Order of two Bloch levels at W in a face-centred cubic lattice with space group F4̄3m

A particle in the infinite continuum has H = −∇² + V, with

V = −C₁ − 1.5 C₂ − 0.6 C₃
C₁ = cos x cos y cos z
C₂ = sin x sin y sin z
C₃ = sin 2x sin 2y sin 2z

Lengths are in units of a/2π and energies of (2πħ/a)²/2m, for a cube of side a. Reciprocal vectors G = (h, j, l) have integer entries that are all even or all odd, and |G|² = h² + j² + l².

At Bloch vectors ±k, with k = (1, 1/2, 0), sector A is even under (x, y, z) → (−x, −y, z), and odd under (−z, y, −x). Sector B is even under (z, −y, −x), and odd under (−z, y, −x). Bound their lowest levels, E_A and E_B, and Δ = E_B − E_A.

Bounds are rounded outwards (lower ones down, upper ones up), and each term in a sum's upper bound is rounded up. Percentages, and bounds on Δ for this V, come from the printed numbers.

Term by term V ≥ −(1×1 + 1.5×1 + 0.6×1) = −3.1, and subdividing the cell proves V ≥ v = −1.52.

Sector A has symmetrized waves of kinetic energy 1.25, 3.25, 5.25, …, of which nine are needed.

function | kinetic energy t | mean square
f₁ = cos x cos(y/2) − cos(y/2) cos z | 1.25 | 1/2
f₂ = cos x cos(3y/2) − cos(3y/2) cos z | 3.25 | 1/2
f₃ = cos 2x cos(y/2) cos z − cos x cos(y/2) cos 2z | 5.25 | 1/4
f₄ = sin 2x sin(y/2) sin z − sin x sin(y/2) sin 2z | 5.25 | 1/4
f₅ = cos 2x cos(3y/2) cos z − cos x cos(3y/2) cos 2z | 7.25 | 1/4
f₆ = sin 2x sin(3y/2) sin z − sin x sin(3y/2) sin 2z | 7.25 | 1/4
f₇ = sin 2x sin(5y/2) sin z − sin x sin(5y/2) sin 2z | 11.25 | 1/4
f₈ = sin 3x sin(3y/2) sin 2z − sin 2x sin(3y/2) sin 3z | 15.25 | 1/4
f₉ = sin 3x sin(5y/2) sin 2z − sin 2x sin(5y/2) sin 3z | 19.25 | 1/4

C₁f₁ = −(1/4) f₁ − (1/4) f₂ + (1/4) f₃ + (1/4) f₅
C₂f₁ = (1/4) f₄ + (1/4) f₆
C₃f₁ = −(1/4) f₆ − (1/4) f₇ + (1/4) f₈ + (1/4) f₉
Vf₁ = 0.25 f₁ + 0.25 f₂ − 0.25 f₃ − 0.375 f₄ − 0.25 f₅ − 0.225 f₆ + 0.15 f₇ − 0.15 f₈ − 0.15 f₉

So f₁ has energy θ = 1.25 + 0.25 = 1.5, and squared couplings (after normalization) w₂ = 0.25² = 0.0625, w₃ = 0.25²/2 = 0.03125, w₄ = 0.375²/2 = 0.0703125, w₅ = 0.25²/2 = 0.03125, w₆ = 0.225²/2 = 0.0253125, w₇ = 0.15²/2 = 0.01125, w₈ = 0.15²/2 = 0.01125 and w₉ = 0.15²/2 = 0.01125. Orthogonal to f₁, H ≥ t + v ≥ 3.25 − 1.52 = 1.73. By the Schur complement, any E below 1.73 with Σ w/(t + v − E) ≤ θ − E is a lower bound. At E = 1.29 the sum is 0.0625/0.44 + 0.1015625/2.44 + 0.0565625/4.44 + 0.01125/8.44 + 0.01125/12.44 + 0.01125/16.44 ≤ 0.143 + 0.042 + 0.013 + 0.002 + 0.001 + 0.001 = 0.202, and θ − E = 0.21, so E_A ≥ 1.29. Temple's inequality, with variance Σw = 0.254375 and the second level at least 1.73, gives 1.5 − 0.254375/0.23 ≥ 0.39. V averages 0 in f₂, so f₁ + u f₂ has energy (1.5 + 0.5 u + 3.25 u²)/(1 + u²), and u = −0.14 gives E_A ≤ 1.47.

Sector B starts at t = 1.25, 3.25, 5.25, …, of which nine are needed.

function | t | mean square
g₁ = cos x sin(y/2) − sin(y/2) cos z | 1.25 | 1/2
g₂ = cos x sin(3y/2) − sin(3y/2) cos z | 3.25 | 1/2
g₃ = sin 2x cos(y/2) sin z − sin x cos(y/2) sin 2z | 5.25 | 1/4
g₄ = cos 2x sin(y/2) cos z − cos x sin(y/2) cos 2z | 5.25 | 1/4
g₅ = sin 2x cos(3y/2) sin z − sin x cos(3y/2) sin 2z | 7.25 | 1/4
g₆ = cos 2x sin(3y/2) cos z − cos x sin(3y/2) cos 2z | 7.25 | 1/4
g₇ = sin 2x cos(5y/2) sin z − sin x cos(5y/2) sin 2z | 11.25 | 1/4
g₈ = sin 3x cos(3y/2) sin 2z − sin 2x cos(3y/2) sin 3z | 15.25 | 1/4
g₉ = sin 3x cos(5y/2) sin 2z − sin 2x cos(5y/2) sin 3z | 19.25 | 1/4

C₁g₁ = (1/4) g₁ − (1/4) g₂ − (1/4) g₄ + (1/4) g₆
C₂g₁ = (1/4) g₃ − (1/4) g₅
C₃g₁ = −(1/4) g₅ + (1/4) g₇ + (1/4) g₈ − (1/4) g₉
Vg₁ = −0.25 g₁ + 0.25 g₂ − 0.375 g₃ + 0.25 g₄ + 0.525 g₅ − 0.25 g₆ − 0.15 g₇ − 0.15 g₈ + 0.15 g₉

Here θ = 1.25 − 0.25 = 1, and w₂ = 0.25² = 0.0625, w₃ = 0.375²/2 = 0.0703125, w₄ = 0.25²/2 = 0.03125, w₅ = 0.525²/2 = 0.1378125, w₆ = 0.25²/2 = 0.03125, w₇ = 0.15²/2 = 0.01125, w₈ = 0.15²/2 = 0.01125 and w₉ = 0.15²/2 = 0.01125. E must stay below 3.25 − 1.52 = 1.73. At E = 0.85 the sum is 0.0625/0.88 + 0.1015625/2.88 + 0.1690625/4.88 + 0.01125/8.88 + 0.01125/12.88 + 0.01125/16.88 ≤ 0.072 + 0.036 + 0.035 + 0.002 + 0.001 + 0.001 = 0.147, and θ − E = 0.15, so E_B ≥ 0.85. Temple's inequality, with variance Σw = 0.366875, gives 1 − 0.366875/0.73 ≥ 0.49. V averages 0 in g₂, so g₁ + u g₂ has energy (1 + 0.5 u + 3.25 u²)/(1 + u²), and u = −0.11 gives E_B ≤ 0.98.

So far −0.62 ≤ Δ ≤ −0.31, which already puts B lower. Now let P project on a sector's n functions of least kinetic energy, listed above or not. Ritz's upper bound ignores the rest. Schur's lower bound keeps the couplings to them, but lowers V to −1.52 among them. Aronszajn's lowers W = V + 1.52 ≥ 0 to WP(PWP)⁻¹PW, and also bounds the second level, which Temple's inequality needs.

sector | n | Ritz (upper) | Schur | Aronszajn | Temple | (upper − best lower)/splitting | time
A | 1 | 1.50 | 1.29 | 1.31 | 0.84 | 38% | 5 ms
A | 4 | 1.432 | 1.414 | 1.415 | 1.373 | 3.4% | 5 ms
A | 11 | 1.4203 | 1.4180 | 1.4180 | 1.4031 | 0.46% | 5 ms
A | 25 | 1.418290 | 1.418254 | 1.418254 | 1.417836 | 0.0072% | 7 ms
A | 56 | 1.41825705 | 1.41825628 | 1.41825628 | 1.41824169 | 0.00015% | 13 ms
B | 1 | 1.00 | 0.85 | 0.86 | 0.55 | 28% | 5 ms
B | 4 | 0.951 | 0.911 | 0.912 | 0.854 | 7.8% | 4 ms
B | 11 | 0.9217 | 0.9194 | 0.9194 | 0.9080 | 0.46% | 5 ms
B | 25 | 0.919677 | 0.919648 | 0.919648 | 0.919387 | 0.0058% | 7 ms
B | 56 | 0.9196514 | 0.9196499 | 0.9196499 | 0.9196295 | 0.00030% | 13 ms

Hence −0.49860715 ≤ Δ ≤ −0.49860488, and B is lower. Among all the levels at this k (uncertified), E_A is band 3 and E_B is band 2.

First-order perturbation theory gives Δ = −0.5. Second order gives 1.5 − 0.0625/2 − 0.1015625/4 − 0.0565625/6 − 0.01125/10 − 0.01125/14 − 0.01125/18 ≈ 1.4314 for A, which is provably too high, by about 2.6% of |Δ|. For B it gives 1 − 0.0625/2 − 0.1015625/4 − 0.1690625/6 − 0.01125/10 − 0.01125/14 − 0.01125/18 ≈ 0.9126, which is provably too low, by about 1.4% of |Δ|.

With λV in place of V, the two unrounded second-order sums predict Δ ≈ −0.5 λ − 0.01875 λ².

λ | predicted | certified Δ
−1 | 0.481 | [0.465, 0.466]
0.25 | −0.126 | [−0.126, −0.125]
0.5 | −0.255 | [−0.253, −0.252]
1 | −0.519 | [−0.499, −0.498]
2 | −1.08 | [−0.908, −0.907]
4 | −2.30 | [−1.22, −1.21]